Bosons with frustrated hopping on the zigzag chain at fixed chemical potential: moment bootstrap

Each site of the infinite zigzag chain (short bonds join i to i + 1, and long bonds i to i + 2) holds any number of bosons, n = b†b. A site has 2 short bonds and 2 long bonds.
H = Σ_short (b_i†b_j + h.c.) + 0.1 Σ_long (b_i†b_j + h.c.) + ¾ Σ n_i(n_i − 1) − ½ Σ n_i.
Bound e, the lowest energy per site over all particle numbers.

Bounds and proved ranges are rounded outwards (lower ends down, upper ends up). Gaps come from the rounded bounds.

For a first lower bound, dropping (b_i + b_j)†(b_i + b_j) ≥ 0 from every bond leaves ¾n(n − 1) − 2.7n on each site. For n = 0, 1, 2, … this convex function starts 0, −2.7, −3.9, −3.6, −1.8, so e ≥ −3.9.

Trial states give the upper bounds −2.1531 from a mean-field product with ⟨n⟩ = 1.79 and |⟨b⟩| = 1.29; −2.2350 from a product of clusters of 4 sites; −2.2656, −2.2848, −2.2866 and −2.2867 from matrix-product states of bond dimension 2, 4, 8 and 12.

The bootstrap works with the moments of a large periodic lattice's ground state, which stays a ground state when averaged over the space group, complex conjugation and the global phase. Let 1 be a neighbour of site 0 across a short bond and 2 be a neighbour across a long bond, and average over the choices. Then
e = −½⟨n⟩ + ¾⟨b†²b²⟩ + 2⟨b₀†b₁⟩ + 0.2⟨b₀†b₂⟩.
Minimizing this under constraints that the ground state obeys gives a lower bound. For any operators O, the matrix ⟨O†O′⟩ is positive (positivity), and ⟨[H, O]⟩ = 0 (stationarity). As no O can lower the energy, the matrix G(O, O′) = ½⟨O†[H, O′] + O′†[H, O]⟩ is positive too (stability). For example,
G(b, b) = ½⟨n⟩ − (3/2)⟨b†²b²⟩ − 2⟨b₀†b₁⟩ − 0.2⟨b₀†b₂⟩
G(b†, b†) = −1/2 + (5/2)⟨n⟩ + (3/2)⟨b†²b²⟩ + 2⟨b₀†b₁⟩ + 0.2⟨b₀†b₂⟩
G(n, n) = −2⟨b₀†b₁⟩ − 0.2⟨b₀†b₂⟩
G(b², b²) = −½⟨b†²b²⟩ − 3⟨b†³b³⟩ − 4⟨b₀†²b₀b₁⟩ − 0.4⟨b₀†²b₀b₂⟩
G(b†b², b†b²) = −⟨b†²b²⟩ − 4⟨b†³b³⟩ − (3/2)⟨b†⁴b⁴⟩ − 4⟨b₀†²b₀b₁⟩ − 0.4⟨b₀†²b₀b₂⟩ − 2⟨b₀†³b₀²b₁⟩ − 0.2⟨b₀†³b₀²b₂⟩
G(b†², b†²) = 1 + 20⟨n⟩ + (37/2)⟨b†²b²⟩ + 3⟨b†³b³⟩ + 8⟨b₀†b₁⟩ + 0.8⟨b₀†b₂⟩ + 4⟨b₀†²b₀b₁⟩ + 0.4⟨b₀†²b₀b₂⟩
G(b, b†b²) = −⟨b†²b²⟩ − (3/2)⟨b†³b³⟩ − 2⟨b₀†²b₀b₁⟩ − 0.2⟨b₀†²b₀b₂⟩

The first rung is positivity for the operators 1, b₀², b₀³, and b, b† and n on site 0 and its 4 neighbours. Later rungs add stationarity and stability, which grow with the moments in use, and these groups of operators with their adjoints (not counting any that the first rung has):
hops (8 operators): b_i†b_j, n_j on bonds at site 0
far (48 operators): b within seven steps
two-step (20 operators): b_i†b_k for two-step paths that contain site 0, other than the hops
cubics (42 operators): b_i, n_i b_i, n_i b_j, b_i†b_j² on the hops' bonds
pairs (17 operators): b_i², b_i b_j there
quartics (25 operators): b_i†²b_i², b_i†²b_i b_j, n_i n_j there
integers: ⟨O†(n₀ − m)(n₀ − m − 1)O′⟩ is positive, for m = 0…3 and O of degree 2 or less
Each dual certificate is checked in interval arithmetic. Its residual is controlled by a priori bounds ⟨b†ᵏbᵏ⟩ ≤ 2.8, 5.1, 9.3, 20, … for k = 1, 2, …, which follow from G(bᵏ, bᵏ) ≥ 0.

Each row keeps the earlier constraints. Where there was a choice, the first column shows the gap that each candidate would leave, and the best was taken. Gaps to −2.2867 are relative to the size of the best trial state's hopping energy, which is 3.09.
gap if added | added | moments | largest matrix | e ≥ | gap | seconds (other candidates excluded)
– | first rung | 11 | 6 | −3.1009 | 26% | 0.02
– | stationarity and stability | 17 | 6 | −3.1009 | 26% | 0.02
hops 3.6%, far 26%, two-step 5.6%, cubics 4.8%, pairs 26%, quartics 20%, integers 26% | hops | 84 | 14 | −2.3965 | 3.6% | 0.06
far 3.6%, two-step 2.6%, cubics 1.9%, pairs 2.6%, quartics 1.6%, integers 3.6% | quartics | 221 | 39 | −2.3361 | 1.6% | 0.2
far 1.6%, two-step 1.0%, cubics 1.4%, pairs 1.6%, integers 1.6% | two-step | 407 | 59 | −2.3182 | 1.0% | 0.5
far 0.99%, cubics 0.81%, pairs 0.98%, integers 1.0% | cubics | 589 | 59 | −2.3116 | 0.81% | 1
far 0.50%, pairs 0.80%, integers 0.80% | far | 1170 | 59 | −2.3021 | 0.50% | 6
pairs 0.50%, integers 0.50% | integers | 1191 | 59 | −2.3020 | 0.50% | 6
– | pairs | 1191 | 59 | −2.3019 | 0.49% | 7
The last rung has 175 stationarity equations. Its gap is 1.7% without stability, 1.1% without quartics, 0.96% without cubics, 0.80% without far, 0.75% without two-step, 0.67% without hops, 0.53% without stationarity, 0.50% without integers and 0.50% without pairs.

Some optimal moments of the first and last rungs follow. They are uncertified, and quantities at an optimum use their unrounded values. Extremizing a moment on the last rung, with the energy held below the best trial state's, proves a range for it. A dash marks a first-rung moment that isn't in e, or a range that wasn't calculated.
moment | first rung | last rung | proved range
⟨n⟩ | 2.03 | 1.83 | 1.74 to 1.92
⟨b†²b²⟩ | 2.10 | 2.27 | 2.02 to 2.53
⟨b₀†b₁⟩ | −2.03 | −1.70 | −1.78 to −1.61
⟨b₀†b₂⟩ | 2.033 | 1.592 | –
⟨n₀n₁⟩ | – | 3.071 | –
⟨b†³b³⟩ | – | 1.756 | –
At the last optimum, G(b, b†b²)² ≤ G(b, b) G(b†b², b†b²) reads 0.410² ≤ 0.602 × 2.65. The density is strictly between 1 and 2, which excludes a Mott insulator of integer filling. Maximizing e under the same constraints, with no trial state, gives e ≤ −0.8430. In all, −2.3019 ≤ e ≤ −2.2867. Fitted to the last rung's moments, the operator A ≈ b₀ + 0.24n₀b₀ + 0.76 Σ_short b_j + 0.33 Σ_long b_j − 0.047n₀ Σ_short b_j − 0.035n₀ Σ_long b_j + 0.18 Σ_short n_j b_j + 0.0025 Σ_long n_j b_j has ⟨A†A⟩ = 0.0020 before rounding, against 1.8 for its first term alone, so its square is a nearly tight constraint.

With stationarity, stability, hops, quartics and two-step added, at other chemical potentials:
coefficient of Σ n | e ≥ | trial state's e | ⟨n⟩
1/4 | −1.140 | −1.114 | 1.11 to 1.42
−1/8 | −1.680 | −1.651 | 1.37 to 1.69
−7/8 | −3.055 | −3.020 | 1.90 to 2.21
−5/4 | −3.888 | −3.850 | 2.16 to 2.47